Moment bounds for a linear bridge between two t₂g⁴ ions

The cluster has eight orbitals and 12 electrons, with model parameters in eV:
- ions A and B: orbitals xz, yz and xy at ε = −6.4; U = 4, J = 0.8
- ligand L: orbitals x and y at ε = −6; U = 4, J = 1.2
Each atom has Σ εᵢnᵢ + U Σ nᵢ↑nᵢ↓, plus Kanamori's (U − 5J/2)nᵢnⱼ − 2J Sᵢ·Sⱼ + J(c†ᵢ↑c†ᵢ↓cⱼ↓cⱼ↑ + h.c.) for each pair of its orbitals. The hopping −t Σσ (c†ᵢσ cⱼσ + h.c.) has t = 0.5 for A(xz)–L(x), A(yz)–L(y), B(xz)–L(x) and B(yz)–L(y).

E(S) is this finite model's lowest energy with total spin S, measured from −36 eV, the rounded minimum without hopping. Do high-degree operators on single atoms or bilinears between atoms give the better lower bound?

Bounds are rounded outwards (lower ones down, upper ones up). Gaps and percentages come from the printed numbers, and those marked ≤ are rounded up.

Writing n(s) for n electrons with spin s, the interacting atoms have these lowest energies at and near their fillings:
- A and B: 3(1/2) at −12; 3(3/2) at −14.4; 4(0) at −10.4; 4(1) at −12; 5(1/2) at −8
- L: 2(0) at −9.2; 2(1) at −11.6; 3(1/2) at −12; 4(0) at −12

Without hopping, a lowest state has 4(1) on A, 4(0) on L and 4(1) on B, at −12 − 12 − 12. With it, numerical eigenvectors give E(0) ≤ −0.24955, E(1) ≤ −0.24696 and E(2) ≤ −0.24182. For certified lower bounds we minimize ⟨H⟩ over symmetric moments that make ⟨X†Y⟩ positive semidefinite for X and Y in one list for the whole cluster, in a state annihilated by Σnᵢ − 12, by the total Sᶻ − S and S⁺, and by operators that lead to an impossible sector. The list always has 1, c, c† and the bilinears within each atom.

One route adds the bilinears between atoms, which gives the D, Q and G conditions. The other makes each interacting atom's density matrix positive, and adds the spin-½ parts of its cubic operators c†cc and quintic ones c†c†ccc, with adjoints, in which just one orbital, a hopping one, appears an odd number of times. For example, with A's orbitals numbered in order, the commutator of c₁↑ with that atom's energy is −6.4c₁↑ + 4n₁↓c₁↑ + 1.6n₂↑c₁↑ + 2.4n₂↓c₁↑ − 0.8S⁻₂c₁↓ + 0.8c†₁↓c₂↓c₂↑ + 1.6n₃↑c₁↑ + 2.4n₃↓c₁↑ − 0.8S⁻₃c₁↓ + 0.8c†₁↓c₃↓c₃↑. Spin dressing adds Sᶻc↑ + S⁻c↓, with an ion's spin and another atom's hopping electron.

constraints | moments for each S | seconds | E(0) ≥ | E(1) ≥ | E(2) ≥ | gap/|E(0)|
atomic density matrices | 71, 135, 135 | 0.5 | −0.486 | −0.364 | −0.24265 | 95%
those + cubic | 145, 283, 283 | 1.9 | −0.2571 | −0.2550 | −0.24214 | 3.0%
those + cubic + quintic | 690, 1373, 1373 | 54 | −0.2540 | −0.2523 | −0.24186 | 1.8%
DQG | 95, 208, 208 | 0.8 | −0.2515 | −0.24726 | −0.24186 | 0.78%
DQG + atomic density matrices | 116, 249, 249 | 2.1 | −0.2515 | −0.24726 | −0.24186 | 0.78%
both routes | 717, 1451, 1451 | 67 | −0.2508 | −0.24722 | −0.24184 | 0.50%
both + spin dressing | 809, 1659, 1659 | 78 | −0.25005 | −0.24720 | −0.24183 | 0.20%

For the singlet, which hopping takes down to −0.250 eV, the atomic route leaves 2.3 times the gap that DQG does. The trial states put the triplet 2.59 meV above the singlet, and the table proves at least 2.35 meV. These are some uncertified optimal moments for S = 0, each rounded on its own, where a hop is Σσ (c†c + h.c.).

mean of | first row | with cubic | DQG | last row | trial state, symmetrized
electrons in A(xz) | 1.029 | 1.074 | 1.016 | 1.015 | 1.015
electrons in A(xy) | 2.000 | 1.884 | 2.000 | 2.000 | 2.000
electrons in L(x) | 1.943 | 1.967 | 1.969 | 1.970 | 1.970
spin squared on A | 1.929 | 1.958 | 1.960 | 1.961 | 1.961
hop A(xz)–L(x) | 0.471 | 0.262 | 0.253 | 0.250 | 0.249
spin product of A and B | −1.886 | −1.933 | −1.937 | −1.938 | −1.939

Scaling every hopping changes the comparison as follows.

S | factor | E(S) ≤ | with cubic | gap | DQG | gap
0 | 0.25 | −0.015623 | −0.015666 | 0.28% | −0.015635 | ≤0.08%
0 | 0.5 | −0.06247 | −0.06309 | 0.99% | −0.06262 | 0.24%
0 | 2 | −0.9934 | −1.0623 | 6.9% | −1.0132 | 2.0%
0 | 4 | −3.9031 | −4.224 | 8.2% | −3.9580 | 1.4%
1 | 0.25 | −0.015612 | −0.015659 | 0.30% | −0.015615 | ≤0.02%
1 | 0.5 | −0.062302 | −0.06297 | 1.1% | −0.062323 | 0.034%
1 | 2 | −0.9571 | −1.0391 | 8.6% | −0.9603 | 0.33%
1 | 4 | −3.4559 | −3.874 | 12% | −3.4661 | 0.30%
2 | 0.25 | −0.015590 | −0.015593 | ≤0.02% | −0.015592 | ≤0.02%
2 | 0.5 | −0.061961 | −0.061983 | 0.036% | −0.061964 | ≤0.01%
2 | 2 | −0.89054 | −0.8941 | 0.40% | −0.89074 | 0.022%
2 | 4 | −2.88193 | −2.9026 | 0.72% | −2.88237 | 0.015%